Completing the square for HeH₃⁴⁺ as a trigonal pyramid

Nuclei 1–3 (charge 1) are at height z = 0, 1.2 from the z axis, at azimuths 0°, 120° and 240°; nucleus 4 (charge 2) is at (0,0,2.4). They are held fixed. An electron in ℝ³, at distances r₁, …, r₄ from them, has H = −½Δ − 1/r₁ − 1/r₂ − 1/r₃ − 2/r₄ in atomic units. We bound its ground energy E from below by an inequality that holds point by point.

Bounds are rounded outwards (lower ones down, upper ones up). Gaps, and the percentages of them closed, come from the printed numbers.

For any real vector field F, ‖∇ψ + Fψ‖² ≥ 0 shows that E is at least the infimum of W = V + ½div F − ½|F|², V being H's potential. With unit vectors uᵢ pointing away from the nuclei, div uᵢ = 2/rᵢ. So F = u₁ + u₂ + u₃ + 2u₄ cancels V exactly, but reaches |F| = 5 far away and proves only E ≥ −12.5.

The point group C₃v makes the sites within {1–3} equivalent. The distances are
site | to 1 | to 2 | to 3 | to 4
1 | 0 | 2.08 | 2.08 | 2.68
4 | 2.68 | 2.68 | 2.68 | 0

Keep those cusps but let F = Σ fᵢuᵢ weaken with tᵢ = rᵢ/(rᵢ + 2). Then V + ½div F = Σ [(fᵢ − Zᵢ)/rᵢ + ½uᵢ·∇fᵢ], Zᵢ being the charges. Tuning the coefficients, and then searching among round ones nearby, gives
f₁ = 1 − 2.1t₁ − 2.4t₁² + 1.5t₁(t₂+t₃) + 0.8t₁t₄,
f₄ = 2 − 2.1t₄ − 3.2t₄² + 1.6t₄(t₁+t₂+t₃),
and the others by symmetry. Far away every t is 1, so Σ fᵢ = 3×0.3 + 1.5 = 2.4 and W = −2.88. At some nearer points, in floating point, with W from the two rounded columns before it:
point | all tᵢ | all fᵢ | V + ½div F | ½F² | W
centroid | 0.40 0.40 0.40 0.47 | 0.41 0.41 0.41 1.20 | −2.837 | 0.215 | −3.052
midway 1–2 | 0.34 0.34 0.47 0.55 | 0.57 0.57 0.16 0.88 | −2.674 | 0.439 | −3.113
midway 1–4 | 0.40 0.50 0.50 0.40 | 0.50 0.19 0.19 1.54 | −2.329 | 0.487 | −2.816
2 beyond 1, seen from the centroid | 0.50 0.66 0.66 0.69 | 0.61 0.09 0.09 1.03 | −0.920 | 1.564 | −2.484
2 beyond 4, seen from the centroid | 0.70 0.70 0.70 0.50 | 0.11 0.11 0.11 1.82 | −0.721 | 2.272 | −2.993
At a nucleus W stays finite, but can depend on the direction of approach: −2.79 ± 0.48 at 1 and −2.90 ± 0.34 at 4. The lowest value that a search finds is −3.323, at the distances 3.0, 2.6, 2.6, 0.62 from the nuclei. Points prove nothing between them, so interval arithmetic covers space, up to symmetry, with about 10000 boxes, and proves W ≥ −3.33 in all of them and beyond. Hence E ≥ −3.33.

W is concave in the coefficients, so tuning them is a convex problem. The proved floors below come from unrounded coefficients, tuned with a penalty on their size and a margin far away to spare boxes; the last column is the optimum without those, on sample points and uncertified. If ten million boxes give no proof, the penalty is raised, and the table counts only the last try. Gaps are measured from the top of −3.155 ≤ E ≤ −3.134, which 17 Sturmian shells give in 1.6 s.
terms in fᵢ | coefficients | E ≥ | gap/(−E) | boxes | time | optimum
tᵢ | 2 | −4.85 | 55% | 2000 | 0.2 s | −4.83
up to tᵢ² | 4 | −4.54 | 45% | 2000 | 0.3 s | −4.49
up to tᵢ⁴ | 8 | −3.36 | 7.2% | 20000 | 0.3 s | −3.35
up to tᵢ², tᵢtⱼ | 7 | −3.33 | 6.3% | 20000 | 0.4 s | −3.31
up to tᵢ³, tᵢtⱼ | 9 | −3.244 | 3.5% | 20000 | 0.4 s | −3.239
up to tᵢ⁴, tᵢtⱼ, tᵢ²tⱼ, tᵢtⱼ² | 17 | −3.16 | 0.83% | 800000 | 3.0 s | −3.158

From the optimum −4.49, two more powers of tᵢ close 84% of the gap, and the products tᵢtⱼ instead close 87%. Leaving out one product and its symmetric partners lowers the optimum −3.31 to −3.89 for t₁t₄ (2.68 apart) and −3.38 for t₁t₂ (2.08 apart).